A Landau-level droplet of seven bosons at L = 31 with Gaussian repulsion: bounds from smaller clusters

Seven bosons in the plane are restricted to one Landau level, with orbitals of angular momentum 0, 1, 2, … and total angular momentum L = 31, which leaves 2,093 states. A pair of relative angular momentum m (even) has the energy V_m = (9/10)^m, as for a Gaussian potential in the lowest level. Bound the least interaction energy E.

Bounds are rounded outwards (lower ones down, upper ones up), the certificate's constant down, and the first term of each S(x) up. Gaps come from the printed numbers.

The energy is Σ V_m n_m, where n_m ≥ 0 is the mean number of pairs with that m, so conditions on the n_m bound it from below. The m of the 21 pairs sum to 7/2 times the part of L that isn't in the centre of mass, so Σ m n_m ≤ 7·31/2 = 108.5, a mean m ≤ 31/6. The optimum, on the convex hull of V_m, is n₄ = 8.75 and n₆ = 12.25, with V₄ = 0.6561 and V₆ ≈ 0.53144, so E ≥ 8.75·0.6561 + 12.25·0.53144 → 12.251.

The guiding-centre structure factor at wave number √x is a mean square. Averaged over directions, that says S(x) = 3.5 exp(x/2) + Σ n_m L_m(x) ≥ 0, with Laguerre's L_m. With the first term rounded up, that optimum has S(0.7) ≈ 4.97 + 8.75·(−0.549) + 12.25·(−0.527) ≈ −6.3. Imposing it at 19 points up to x = 5 gives 12.718, at n₀ ≈ 4.07, n₆ ≈ 13.45 and n₈ ≈ 3.47 (rounded afterwards). The rounded certificate is V_m ≥ 0.90852 − 0.055 m + 0.088 L_m(0.6) for m = 0, 2, …, 30, so E ≥ 21·0.90852 − 0.055·108.5 − 0.088·4.73 ≥ 12.695. The unrounded certificate, which isn't printed, proves the stronger 12.718.

Clusters give another bound. Let e_k(M) be the least energy of k particles with angular momentum M. Any k of the seven have the same energy per pair as the whole, and a mean internal M ≤ 31(k − 1)/6, so the lower convex hull of e_k over all M ≤ 31 bounds that energy. Only M near the mean are listed, but the hull also takes in the others, bounded by diagonalization or by the hull for k − 1.
k = 3, mean M ≤ 31/3: for M = 6 to 15, e₃ ≥ 2.2052, 2.1562, 2.0283, 1.8906, 1.8745, 1.7533, 1.6209, 1.6209, 1.5152, 1.3897. The hull rests on M = 9 and 12, so E ≥ (21/3)·[(5/9)·1.8906 + (4/9)·1.6209] ≥ 12.395.
k = 4, mean M ≤ 31/2: for M = 11 to 20, e₄ ≥ 4.1853, 4.032, 3.9438, 3.8177, 3.6907, 3.5473, 3.4957, 3.3779, 3.2611, 3.1273. The hull rests on M = 12 and 16, so E ≥ (21/6)·[(1/8)·4.032 + (7/8)·3.5473] ≥ 12.627.
k = 5, mean M ≤ 62/3: for M = 16 to 25, e₅ ≥ 6.7989, 6.6396, 6.4777, 6.3434, 6.1737, 6.0703, 5.9339, 5.792, 5.6745, 5.5186. The hull rests on M = 20 and 25, so E ≥ (21/10)·[(13/15)·6.1737 + (2/15)·5.5186] ≥ 12.781.
k = 6, mean M ≤ 155/6: for M = 21 to 30, e₆ ≥ 10.0217, 9.851, 9.6945, 9.4855, 9.3677, 9.1954, 9.0133, 8.865, 8.733, 8.5464. The hull rests on M = 24 and 27, so E ≥ (21/15)·[(7/18)·9.4855 + (11/18)·9.0133] ≥ 12.875.

From above, the best single configuration, in the orbitals 1¹ 5⁶ (exponents are occupations), has n₀, n₂, …, n₁₄ ≈ 4.82, 3.93, 3.63, 2.88, 2.05, 3.69, 0, 0 and, from all its unrounded n_m, E ≤ 14.082. Diagonalization gives 2.97, 3.24, 3.87, 3.68, 4.45, 2.37, 0.38, 0.04 and E ≤ 12.946.
bound | largest matrix | E ≥ | gap/12.946 | time
pairs | 1 | 12.251 | 5.4% | –
pairs and S(x) | 1 | 12.718 | 1.8% | 6 ms
k = 3 | 27 | 12.395 | 4.3% | 10 ms
k = 4 | 150 | 12.627 | 2.5% | 30 ms
k = 5 | 748 | 12.781 | 1.3% | 0.5 s
k = 6 | 1360 | 12.875 | 0.55% | 2 s

For L = 28 to 33, the best of these methods, rerun at each L (reaching k = 6, 6, 6, 6, 6 and 5, with clusters capped at 1,600 states), put E in [13.446, 13.491], [13.242, 13.339], [13.059, 13.163], [12.875, 12.946], [12.692, 12.753], [12.414, 12.588]. So it falls strictly on reaching L = 29, 30, 31, 32 and 33, where the lowest state can't be a centre-of-mass excitation.